Order of two Bloch levels at Γ in a simple cubic lattice with space group Pm3̄n

A particle in the infinite continuum has H = −∇² + V, with

V = 5 C₁
C₁ = cos 3x cos 2y − cos 3x cos 2z + cyclic

Lengths are in units of a/2π and energies of (2πħ/a)²/2m, for a cube of side a. Reciprocal vectors G = (h, j, l) have integer entries, and |G|² = h² + j² + l².

At Bloch vector k = (0, 0, 0), sector A is even under (x, y, z) → (−x, y, z), and odd under (z + π, y + π, x + π) and (x + π, −z + π, −y + π). Sector B is even under (x, −y, z), and odd under (y + π, x + π, z + π) and (x, y, −z). Bound their lowest levels, E_A and E_B, and Δ = E_B − E_A. “+ cyclic” adds the two images, under x → y → z → x, of all the terms before it in its sum.

Bounds are rounded outwards (lower ones down, upper ones up), and each term in a sum's upper bound is rounded up. Percentages and bounds on Δ come from the printed numbers.

Term by term V ≥ −(5×6) = −30, and subdividing the cell proves V ≥ v = −20.1.

Sector A has symmetrized waves of kinetic energy 1, 3, 5, …, of which four are needed.

function | kinetic energy t | mean square
f₁ = cos x + cos y + cos z | 1 | 3/2
f₂ = cos 3x cos y − cos 3x cos z + cyclic | 10 | 3/2
f₃ = cos 3x cos 2y cos z − cos 3x cos y cos 2z + cyclic | 14 | 3/4
f₄ = cos 4x cos 2y − cos 4x cos 2z + cyclic | 20 | 3/2

C₁f₁ = (1/2) f₂ + f₃ + (1/2) f₄
Vf₁ = 2.5 f₂ + 5 f₃ + 2.5 f₄

So f₁ has energy θ = 1, and squared couplings (after normalization) w₂ = 2.5² = 6.25, w₃ = 5²/2 = 12.5 and w₄ = 2.5² = 6.25. W = V − v is nonnegative with mean 20.1 in f₁, so Cauchy–Schwarz gives W ≥ |Wf₁⟩⟨Wf₁|/⟨f₁, Wf₁⟩ (Aronszajn). This rank-one term lifts the lowest level of −∇² + v from −19.1 to at least E, for any E between that and the next level, −17.1, at which Σ w/(t + v − E) ≤ 20.1²/(E + 19.1) − 20.1. At E = −17.11 the left side is 6.25/7.01 + 12.5/11.01 + 6.25/17.01 ≤ 0.892 + 1.136 + 0.368 = 2.396 and the right is at least 182.92, so E_A ≥ −17.11. V averages 0 in f₃, so f₁ + u f₃ has energy (1 + 5 u + 7 u²)/(1 + 0.5 u²), and u = −0.36 gives E_A ≤ 0.11.

Sector B starts at t = 1, 2, 3, …, of which six are needed.

function | t | mean square
g₁ = sin z | 1 | 1/2
g₂ = cos 2x sin 2z − cos 2y sin 2z | 8 | 1/2
g₃ = cos 3x sin z − cos 3y sin z | 10 | 1/2
g₄ = cos 3x cos 2y sin z − cos 2x cos 3y sin z | 14 | 1/4
g₅ = cos 3x sin 3z − cos 3y sin 3z | 18 | 1/2
g₆ = cos 2x sin 4z − cos 2y sin 4z | 20 | 1/2

C₁g₁ = −(1/2) g₂ + (1/2) g₃ + g₄ − (1/2) g₅ + (1/2) g₆
Vg₁ = −2.5 g₂ + 2.5 g₃ + 5 g₄ − 2.5 g₅ + 2.5 g₆

Here θ = 1, and w₂ = 2.5² = 6.25, w₃ = 2.5² = 6.25, w₄ = 5²/2 = 12.5, w₅ = 2.5² = 6.25 and w₆ = 2.5² = 6.25. Now W has mean 20.1, and E = −18.11 lies between −19.1 and −18.1. The sum is 6.25/6.01 + 6.25/8.01 + 12.5/12.01 + 6.25/16.01 + 6.25/18.01 ≤ 1.040 + 0.781 + 1.041 + 0.391 + 0.348 = 3.601, against 20.1²/0.99 − 20.1 ≥ 387.99, so E_B ≥ −18.11. V averages 0 in g₄, so g₁ + u g₄ has energy (1 + 5 u + 7 u²)/(1 + 0.5 u²), and u = −0.36 gives E_B ≤ 0.11.

So far −18.22 ≤ Δ ≤ 17.22, which leaves the order open. Now let P project on a sector's n functions of least kinetic energy, listed above or not. Ritz's upper bound ignores the rest. Schur's lower bound keeps the couplings to them, but lowers V to −20.1 among them. Aronszajn's lowers W = V + 20.1 ≥ 0 to WP(PWP)⁻¹PW, and also bounds the second level, which Temple's inequality needs.

sector | n | Ritz (upper) | Schur | Aronszajn | Temple | (upper − best lower)/splitting | time
A | 1 | 1.00 | −17.11 | −17.11 | no bound | 1166% | 4 ms
A | 3 | 1.00 | −11.84 | −11.11 | no bound | 779% | 4 ms
A | 7 | −0.04 | −9.05 | −7.72 | no bound | 494% | 4 ms
A | 16 | −1.60 | −2.43 | −2.29 | −6.88 | 44% | 5 ms
A | 37 | −1.906 | −1.950 | −1.948 | −2.331 | 2.7% | 7 ms
A | 82 | −1.93334 | −1.93427 | −1.93424 | −1.95191 | 0.058% | 17 ms
A | 181 | −1.9340752 | −1.9340766 | −1.9340766 | −1.9341274 | 9.0×10⁻⁵% | 77 ms
B | 1 | 1.00 | −18.11 | −18.11 | no bound | 1230% | 5 ms
B | 3 | 1.00 | −15.38 | −15.13 | no bound | 1038% | 5 ms
B | 7 | 0.20 | −12.83 | −11.44 | no bound | 749% | 6 ms
B | 16 | −1.26 | −9.45 | −7.80 | no bound | 421% | 8 ms
B | 37 | −2.81 | −4.37 | −4.04 | −93.47 | 79% | 14 ms
B | 83 | −3.39 | −3.54 | −3.52 | −7.41 | 8.4% | 31 ms
B | 185 | −3.4846 | −3.4886 | −3.4884 | −3.7056 | 0.24% | 0.1 s
B | 306 | −3.48761 | −3.48781 | −3.48781 | −3.50375 | 0.013% | 0.3 s

Hence −1.5537348 ≤ Δ ≤ −1.5535334, and B is lower. The table's percentages take the splitting as 1.5536341.

First-order perturbation theory gives Δ = 0, missing the splitting. Second order gives 1 − 6.25/9 − 12.5/13 − 6.25/19 ≈ −0.985 for A, which is provably too high, by about 61% of |Δ|. For B it gives 1 − 6.25/7 − 6.25/9 − 12.5/13 − 6.25/17 − 6.25/19 ≈ −2.245, which is provably too high, by about 80% of |Δ|.

Against E_A ≈ −1.93, at n = 7 the Ritz value, −0.04, is 1.89 too high and the Schur bound, −9.05, is 7.12 too low. The omitted part of the state has mean kinetic energy 17 and mean potential −5 (uncertified), where the bound assumes −20.1. Giving every omitted function the least of their kinetic energies, 13, makes the Schur bound −10.60, which multiplies its error by 1.2. Using the floor −30 instead makes the Schur bound −17.59, which multiplies its error by 2.2.